The best shape of cluster for the Hubbard model with correlated hopping on the square bilayer at n = 3/2

Spin-½ electrons move on an infinite two-dimensional lattice with sites A and B in each cell. Each cell's bonds, with the far end's cell offset in brackets, are of two types:
  α: A–A(1,0), B–B(1,0), A–A(0,1), B–B(0,1), with t = 1, κ = 0.6
  β (between the layers): A–B, with t = 2, κ = 1.2
Each site has five bonds.

  H = Σ_bonds [−t T_ij + κ(X_ij + X_ji)] + Σ_sites U d_i,

with T_ij = Σ_σ (c†_iσ c_jσ + h.c.), n_i = n_i↑ + n_i↓, d_i = n_i↑ n_i↓ and X_ij = Σ_σ (c†_iσ c_jσ + h.c.) n_i,−σ. Here U = 4. There are n = 3/2 electrons per site, or 3 per cell, and e is the ground-state energy per site.

Which of these clusters of four sites gives the highest lower bound on e? Sites are named by position, so B10 is site B of cell (1,0).
  (a) A00 B00 A01 A11
  (b) A00 B00 A01 A10
  (c) A00 B00 A01 B10
  (d) A00 B00 A01 B01

Bounds are rounded outwards (lower ones down, upper ones up), and a tiny safety margin can shift even round values. Gaps come from the printed numbers.

Averaging a ground state over the lattice's symmetries keeps its energy and gives equivalent terms equal means. All sites are equivalent. So if a cluster operator h has the same total coefficient, for each type of term, as one cell of H − μ Σ n_i, then 2e − 3μ = ⟨h⟩, which is at least the lowest level λ of h over all sectors of particle number and Sᶻ. Each bound has its own best μ, and a cluster's means refer to a mixture of the lowest states of h with the right density. A cell has four α bonds and one β bond, so with the sites numbered as listed, equal weights are:
cluster | bonds | shape | weight of a bond (α, β) | of a site
(a) | α 13 34, β 12 | path | 2, 1 | 1/2
(b) | α 13 14, β 12 | star | 2, 1 | 1/2
(c) | α 13 24, β 12 | path | 2, 1 | 1/2
(d) | α 13 24, β 12 34 | 4-ring | 2, 1/2 | 1/2

Upper bounds come from trial states. Uncorrelated sites, filled at random so as to minimize just the on-site terms, have energy 2. A Hartree–Fock state (local spins up to 0.25, a net spin of 0.25 per site) gives e ≤ 1.7650. Separate strips holding 4/5 of the bonds, in matrix-product states of bond dimension 120, give e ≤ 1.6663. A gap is the distance from a lower bound to 1.6663, relative to the energy 2 − 1.6663 = 0.3337 gained over the uncorrelated sites.

Each bound is at its best μ. N lists the particle numbers in one optimal mixture, with uncertified probabilities.
cluster | equal weights | optimized weights | gap | N | seconds
(a) | 1.2156 | 1.3118 | 106% | 6 | 0.1
(b) | 1.1310 | 1.3151 | 105% | 6 | 0.1
(c) | 1.2156 | 1.3088 | 107% | 6 | 0.1
(d) | 1.3088 | 1.3088 | 107% | 6 | <0.1

Cluster (b) is best after optimization, while with equal weights (d) is best. More bonds do not settle it: (d) has 4, against 3 in (b). Reweighting helps (b) most, by 0.1841.

The weights of (a), at μ = 4.93, round to
  h = −1.99 T_13 − 2.01 T_34 − 2 T_12 + 1.15 X_13 + 1.15 X_31 + 1.01 X_34 + 1.49 X_43 + 0.97 X_12 + 1.43 X_21 + 1.96 d_1 + 2.09 d_2 + 1.87 d_3 + 2.08 d_4 − 2.74 n_1 − 2.27 n_2 − 2.62 n_3 − 2.23 n_4.
With 0, 1, 2, … electrons the lowest levels are about 0.00, −5.80, −9.72, −11.51, −12.06, −12.164, −12.166, −11.90, −11.72. The proved minimum gives e ≥ [−12.1663 + 4.93 × 3]/2 ≥ 1.3118.

For (b), at μ = 4.7, h is the sum over rows of the coefficient times the average of the operators.
operators | equal share | mean at equal shares (uncertified) | optimized coefficient, rounded
d_i, total 8:
  d_1 | 1/4 | 0.19 | 1.79
  d_2 | 1/4 | 0.68 | 2.05
  d_3, d_4 | 1/2 | 0.68 | 4.16
X_ij on α bonds, total 4.8:
  X_13, X_14 | 1/2 | −0.21 | 1.95
  X_31, X_41 | 1/2 | 0.15 | 2.85
X_ij on β bonds, total 2.4:
  X_12 | 1/2 | −0.21 | 0.98
  X_21 | 1/2 | 0.15 | 1.42
n_i, total −9.4:
  n_1 | 1/4 | 1.02 | −2.99
  n_2 | 1/4 | 1.66 | −2.12
  n_3, n_4 | 1/2 | 1.66 | −4.29
The terms that leave no choice add −4(T_13 + T_14)/2 − 2 T_12.
The levels are about 0.00, −6.05, −9.48, −10.97, −11.23, −11.37, −11.470, −11.06, −10.80. The proved minimum gives e ≥ [−11.4698 + 4.7 × 3]/2 = 1.3151. Equal weights let ⟨n_3⟩ exceed ⟨n_1⟩ by 0.64, and the optimum brings both to about 1.50.

The gap 0.3512 of (b) splits among the terms of H by the difference of their uncertified means:
term | coefficient per site | mean in the bound | in the best trial state | part of the gap
T_ij on α bonds | −2 | −0.1641 | −0.1236 | −0.081
T_ij on β bonds | −1 | −0.1641 | −0.3295 | 0.165
d_i | 4 | 0.5362 | 0.5176 | −0.074
X_ij on α bonds | 2.4 | −0.3672 | −0.1723 | 0.468
X_ij on β bonds | 1.2 | −0.3672 | −0.4727 | −0.127

Two shapes can share H, each adding its own λ. Pairing (b) with (a), (c) or (d) gains nothing at this precision.

Result: 1.3151 ≤ e ≤ 1.6663, a gap of 105%. The lower bound comes from cluster (b), as worked above. The best mean-field energy found, 1.7650, is too high by 0.0987 to 0.4499.

With U and κ set to zero, the optimized bounds become (a) −3.0001, (b) −3.0001, (c) −3.0001 and (d) −3.0001, so now (a), (b), (c) and (d) tie for best.